Certifying the spin gap of the nonatetraenyl anion in the extended Hubbard model

The neutral parent is C₉H₁₁, with the SMILES [CH2]C=CC=CC=CC=C. Its nine carbons, numbered in that order, have one π orbital each, and the eight bonds are 1–2–…–9. The Hamiltonian is H = −t Σ hᵢⱼ + U Σ nᵢ↑nᵢ↓ + V Σ (nᵢ − 1)(nⱼ − 1), where hᵢⱼ = Σσ (c†ᵢσ cⱼσ + h.c.) hops along a bond. Here t = 1, U = 3 and V = 0.5 on the bonds, so energies are in units of t.

For 10 π electrons in this finite lattice model, E(S) is the lowest energy with total spin S. Which spin lies lowest, and by how much?

Bounds are rounded outwards (lower ones down, upper ones up). Gaps and percentages come from the rounded numbers.

The Hückel levels are ±1.902, ±1.618, ±1.176, ±0.618 and 0, so 10 free electrons close a shell below a gap of 0.618. Atom by atom, the frontier orbitals are (0.45, 0, −0.45, 0, 0.45, 0, −0.45, 0, 0.45) at 0 and (0.43, −0.26, −0.26, 0.43, 0, −0.43, 0.26, 0.26, −0.43) at 0.618. The table has the first four of the five possible spins.

S | multiplets | free electrons | E(S) ≤ (Lanczos vector)
0 | 5,292 | −10.63 | −4.193
1 | 7,560 | −10.01 | −3.804
2 | 2,700 | −8.22 | −2.650
3 | 315 | −5.42 | −0.934

The trial states suggest Δ = E(1) − E(0) ≈ 0.389, but a positive lower bound on Δ needs a lower bound on E(1) above −4.193. We minimize ⟨H⟩ over moments for which ⟨A†B⟩ is a positive semidefinite matrix, and verify the dual solution in interval arithmetic. The sector enters as ⟨A†Z⟩ = 0 for Z = Σnᵢ − 10 and the total Sᶻ − S and S⁺, which annihilate a multiplet's top state. Moments are averaged over the symmetry (1↔9, 2↔8, 3↔7, 4↔6). Rung 0 draws A and B from 1, cᵢσ, nᵢ, nᵢ↑nᵢ↓, cᵢ↑cᵢ↓ and the spins Sᵢ, and each later rung adds a family, all together with adjoints, spin-rotated images and i ↔ j.

rung | added | moments | seconds | E(0) ≥ | E(1) ≥ | Δ ≥ | Δ ≤
0 | – | 146 and 263 | 0.4 | −7.904 | −7.327 | −3.134 | 4.100
1 | nᵢ↓cᵢ↑ on the 9 atoms | 202 and 375 | 0.5 | −5.393 | −5.003 | −0.810 | 1.589
2 | c†c and cc on all 36 pairs (the D, Q and G conditions) | 1110 and 2811 | 73 | −4.398 | −3.971 | 0.222 | 0.594
3 | Sᶻᵢcⱼ↑ + S⁻ᵢcⱼ↓ on the 8 bonds | 1222 and 3035 | 85 | −4.390 | −3.970 | 0.223 | 0.586
4 | nᵢcⱼ↑ on the 8 bonds | 1425 and 3448 | 75 | −4.363 | −3.947 | 0.246 | 0.559
5 | c†ⱼ↓cᵢ↑cᵢ↓ on the 8 bonds | 1712 and 4022 | 84 | −4.311 | −3.908 | 0.285 | 0.507

Rung 2 is the first to prove Δ > 0, and the last bracket is 57% as wide as the expected gap. For the other spins, rung 1 without the condition on S⁺ gives E(S) ≥ −3.817 for all S ≥ 2. So the ground state is a singlet, and these bounds put every other spin at least 0.285 higher. The differences of each rung's two lower bounds, 0.390, 0.427, 0.420, 0.416 and 0.403 from rung 1 on, are only estimates. At rung 1, a rotation-invariant mixture with only ⟨S²⟩ ≥ 2 has 202 moments and gives E(1) ≥ −5.393, a loss of 0.390. Keeping Sᶻ = 1 but dropping the condition on S⁺ gives −5.003, with no loss at these digits.

Some uncertified moments at rung 5, beside the symmetry-averaged trial states', are:

moment | S = 0, optimum | S = 0, trial | S = 1, optimum | S = 1, trial
⟨Sᶻ₁⟩ | 0.000 | 0.000 | 0.246 | 0.256
⟨Sᶻ₂⟩ | 0.000 | 0.000 | −0.012 | −0.033
⟨Sᶻ₃⟩ | 0.000 | 0.000 | 0.140 | 0.157
⟨Sᶻ₄⟩ | 0.000 | 0.000 | 0.083 | 0.078
⟨Sᶻ₅⟩ | 0.000 | 0.000 | 0.088 | 0.083
⟨h₁₂⟩ | 1.424 | 1.479 | 1.200 | 1.232
⟨h₂₃⟩ | 0.997 | 0.947 | 1.139 | 1.140
⟨h₃₄⟩ | 1.230 | 1.272 | 1.034 | 1.016
⟨h₄₅⟩ | 1.129 | 1.136 | 1.137 | 1.168
electrons per orbital at −0.618 | 1.851 | 1.875 | 1.857 | 1.894
electrons per orbital at 0.000 | 1.790 | 1.857 | 1.057 | 1.031
electrons per orbital at 0.618 | 0.280 | 0.200 | 0.989 | 1.006
electrons per orbital at 1.176 | 0.138 | 0.126 | 0.165 | 0.134

For other values of V the first rungs give these lower bounds on Δ.

V | E(0) ≤ | E(1) ≤ | difference | rung 1 | rung 2
0 | −3.701 | −3.355 | 0.346 | −0.377 | 0.166
0.375 | −4.059 | −3.683 | 0.376 | −0.697 | 0.211
0.75 | −4.486 | −4.068 | 0.418 | −1.047 | 0.247
1.5 | −5.680 | −5.083 | 0.597 | −1.898 | 0.452
3 | −12.182 | −9.302 | 2.880 | −1.920 | 2.487